Lower bounds from spin-reflection positivity for an acyclic C₁₁H₁₃ radical in the Hubbard model

The molecule is C₁₁H₁₃, with the SMILES [CH2]C(=C)C(=C)C(C=C)=CC=C. Its 11 carbons, numbered in that order, have one π orbital each, and the 10 bonds are 1–2–3, 4–5, 6–7–8, 9–10–11, 2–4, 4–6 and 6–9. The Hamiltonian is H = −t Σ hᵢⱼ + U Σ nᵢ↑nᵢ↓, where hᵢⱼ = Σσ (c†ᵢσ cⱼσ + h.c.) hops along a bond. Here t = 1 and U = 6, so energies are in units of t.

E(M) is the lowest energy of this finite lattice model with 11 π electrons and Sᶻ = M, that is, with total spin at least M. We certify these energies and the spin gap.

Bounds are rounded outwards (lower ones down, upper ones up), unless marked ≈. Differences and percentages come from the printed numbers, and errors marked < are rounded up.

Atoms 1, 3, 4, 7, 9 and 11 form one sublattice, against five in the other, and we start from half the difference, M = 1/2. Exchange particles and holes for the down spins, with a sign on one sublattice. A state becomes a 462×462 matrix W, indexed by the occupations a of six up electrons and b of six down holes. H acts as L(W) = TW + WT + D∘W, where T is the spinless hopping, ∘ multiplies entries, and D(a, b) = 36 − 6a·b. The cross term is minus a Gram matrix.

Replacing a Hermitian W by |W| can't raise that term and changes no other, so some lowest state has W₀ ⪰ 0 (Lieb). If W ≻ 0 and L(W) ⪰ eW, then E(1/2) tr(W₀W) = tr(W₀L(W)) ≥ e tr(W₀W). This matrix form of Barta's bound needs only 462×462 factorizations for 213,444 amplitudes. The Hückel levels are ±2.204, ±1.646, ±1.262, ±0.839, ±0.368 and 0. W = 1 has L(W) = 2T, so the lowest six give e ≈ 2×(−6.319) = −12.638. The best determinant found gives −3.22311 and a converged Lanczos vector −4.21357. Errors below are measured from the latter, as shares of the correlation energy between the two, 0.99046.

The matrix exp(−βT) is a projected spin-density-wave state, and multiplying its entries by exp(−gD), a Gutzwiller factor, keeps it positive. With tr W² = 1 and δ = 10⁻⁷ added to the diagonal, the largest e and the Rayleigh quotient bracket E(1/2) (a dash is below −100):

β | g = 0 | g = 0.05 | g = 0.1 | g = 0.2 | g = 0.3
0.15 | [−8.0, −2.4] | [−9.1, −1.9] | [−9.9, −1.5] | [−11.1, −0.9] | [−11.8, −0.5]
0.3 | [−6.0, −3.41] | [−6.4, −3.1] | [−7.7, −2.6] | [−9.6, −1.6] | [−10.9, −0.9]
0.4 | [−17, −3.40] | [−5.21, −3.49] | [−6.5, −3.1] | [−8.8, −2.1] | [−10.4, −1.2]
0.7 | [−82, −2.0] | [−20, −3.39] | [−5.7, −3.77] | [−7.0, −3.0] | [−9.1, −1.9]
1.5 | [–, 1.1] | [−50, −1.6] | [−18, −3.22] | [−7.0, −3.81] | [−7.8, −2.8]
3 | [–, 2.7] | [−68, −0.3] | [−29, −2.4] | [−12.9, −3.73] | [−9.8, −2.9]

The best lower bound here, at β = 0.4 and g = 0.05, errs by 101%, and the best upper bound, at β = 1.5 and g = 0.2, by 41%. Lanczos vectors grown from W = 1 needn't be positive, so δ is tuned for their lower bounds.

steps | least eigenvalue of W | δ | E(1/2) ≥ | error | E(1/2) ≤ | error
4 | −0.008 | 0.03 | −5.74 | 154% | −3.517 | 70%
8 | −0.01 | 0.03 | −6.68 | 249% | −4.009 | 21%
12 | −0.01 | 0.1 | −8.37 | 420% | −4.140 | 7.4%
16 | −0.004 | 0.03 | −8.59 | 442% | −4.181 | 3.3%
24 | −0.002 | 0.01 | −8.46 | 429% | −4.2105 | 0.31%
32 | −6×10⁻⁴ | 0.01 | −7.94 | 376% | −4.21349 | 0.0081%
48 | −9×10⁻⁶ | 3×10⁻⁵ | −4.83 | 62% | −4.21357 | <0.002%

After 138 Lanczos steps, W's eigenvalues begin 0.539, 0.363, 0.260, 0.251 and 0.201. With δ = 10⁻¹⁰ it proves −4.21358 ≤ E(1/2) ≤ −4.21357, in 3.9 s. Other sectors go the same way.

M | size of W | free electrons | E(M) ≥ | E(M) ≤ | E(M) − E(M − 1)
1/2 | 462 | −12.638 | −4.2136 | −4.2135 | –
3/2 | 330 | −11.902 | −3.9561 | −3.9560 | [0.2574, 0.2576]
5/2 | 165 | −10.224 | −3.4344 | −3.4343 | [0.5216, 0.5218]
7/2 | 55 | −7.700 | −2.5939 | −2.5938 | [0.8404, 0.8406]
9/2 | 11 | −4.408 | −1.4851 | −1.4850 | [1.1087, 1.1089]
11/2 | 1 | 0.000 | 0.0000 | 0.0000 | [1.4850, 1.4851]

So the ground state is a doublet, and the lowest state of higher spin is 0.2574 to 0.2576 above it, against 0.736 for free electrons.